Do the charges −1, −1 and 0.95 bind at masses 1, 0.8 and 0.1?

In the 3D continuum (ħ = 1), three particles with masses 1, 0.8 and 0.1 and charges −1, −1 and 0.95 have
H = p₁²/2 + 5p₂²/8 + 5p₃² + 1/r₁₂ − 0.95/r₁₃ − 0.95/r₂₃.
E is the bottom of the spectrum at zero total momentum.

Final and intermediate bounds are rounded outwards (lower ones down, upper ones up), with their coefficients rounded in the safe direction. The percentage comes from the printed numbers.

1. The threshold. The atom 13 has reduced mass 1/11 and energy −361/8800 and the atom 23 has reduced mass 4/45 and energy −361/9000, so binding means E < −361/8800 ≈ −0.041023. Far away, particle 2 feels 1/(20r), so any binding has to come from short distances.

2. One exponential. Any state's mean energy bounds E from above. Put r₁₂ = x + y, r₁₃ = x + z, r₂₃ = y + z, with volume r₁₂r₁₃r₂₃ dx dy dz. For the weight exp(−αx − βy − γz), let Π = αβγ. In units of 1/Π³, the overlap (the integral of 1) is 2(α + β + γ)(αβ + αγ + βγ) − 4Π, and the integral of 1/r₁₂ is 2α²β² + (α + β + γ)Π. By parts, ψ = e^(−F) has ⟨p²⟩ = ⟨∇²F⟩/2. Between two exponentials with exponents a, b and a′, b′ at a particle, its p² gives (a + b)(a′ + b′) − (ab′ + a′b)(1 − cos θ), with θ the angle there, and the integral of 1 − cos θ₁ is 4α²(β + γ). Take ψ = exp(−r₁₂/2 − 13r₁₃/2).
ψ² has (α, β, γ) = (14, 1, 13), Π = 182 and overlap 2·28·209 − 4·182 = 10976. 1/r₁₂ gives 2·14² + 5096 = 5488, 1/r₁₃ gives 2·182² + 5096 = 71344 and 1/r₂₃ gives 2·13² + 5096 = 5434.
Then p₁² gives (1/2)·5488 + (13/2)·71344 = 466480, p₂² gives (1/2)·5488 = 2744 and p₃² gives (13/2)·71344 = 463736. The kinetic energy is (1/2)·466480 + (5/8)·2744 + 5·463736 = 2553635 and the net attraction is −5488 + 0.95·71344 + 0.95·5434 = 67451.1.
Multiplying the exponents by λ gives ⟨H⟩ ≤ 232.657λ² − 6.14532λ. At λ ≈ 0.01321, E ≤ −6.14532²/(4·232.657) ≤ −0.040580. That is 1.1% above −361/8800.

3. Two exponentials. Take ψ = φ + 0.9χ, with φ = exp(−3r₁₃ − 10r₂₃) and χ = exp(−r₁₂ − 10r₁₃ − r₂₃).
φ² has (α, β, γ) = (6, 20, 26), Π = 3120 and overlap 2·52·796 − 4·3120 = 70304. 1/r₁₂ gives 2·120² + 162240 = 191040, 1/r₁₃ gives 2·156² + 162240 = 210912 and 1/r₂₃ gives 2·520² + 162240 = 703040.
Then p₁² gives 3·210912 = 632736, p₂² gives 10·703040 = 7030400 and p₃² gives 3·210912 + 10·703040 = 7663136. The kinetic energy is (1/2)·632736 + (5/8)·7030400 + 5·7663136 = 43026048 and the net attraction is −191040 + 0.95·210912 + 0.95·703040 = 677214.4.
φχ has (α, β, γ) = (14, 12, 24), Π = 4032 and overlap 2·50·792 − 4·4032 = 63072. 1/r₁₂ gives 2·168² + 201600 = 258048, 1/r₁₃ gives 2·336² + 201600 = 427392 and 1/r₂₃ gives 2·288² + 201600 = 367488. The three 1 − cos θ give 28224, 21888 and 59904.
Then p₁² gives 33·63072 − 3·28224 = 1996704, p₂² gives 20·63072 − 10·21888 = 1042560 and p₃² gives 143·63072 − 103·59904 = 2849184. The kinetic energy is (1/2)·1996704 + (5/8)·1042560 + 5·2849184 = 15895872 and the net attraction is −258048 + 0.95·427392 + 0.95·367488 = 497088.
χ² has (α, β, γ) = (22, 4, 22), Π = 1936 and overlap 2·48·660 − 4·1936 = 55616. 1/r₁₂ gives 2·88² + 92928 = 108416, 1/r₁₃ gives 2·484² + 92928 = 561440 and 1/r₂₃ gives 2·88² + 92928 = 108416.
Then p₁² gives 108416 + 10·561440 = 5722816, p₂² gives 108416 + 108416 = 216832 and p₃² gives 10·561440 + 108416 = 5722816. The kinetic energy is (1/2)·5722816 + (5/8)·216832 + 5·5722816 = 31611008 and the net attraction is −108416 + 0.95·561440 + 0.95·108416 = 527947.2.
Relative to φ², the other two have the weights 1.8·(65/84)³ ≈ 0.8340166 and 0.81·(195/121)³ ≈ 3.390258. The sums are about 311459.7 for the norm, 163452900 for the kinetic energy and 2881671 for the attraction.
Multiplying the exponents by λ gives ⟨H⟩ ≤ 524.797λ² − 9.25214λ. At λ ≈ 0.008815, E ≤ −9.25214²/(4·524.797) ≤ −0.040778.

Result: E ≤ −361/8800, the threshold itself. The trial states reach only −0.040778, so they fail to prove binding. A large basis reaches −0.043020 (uncertified).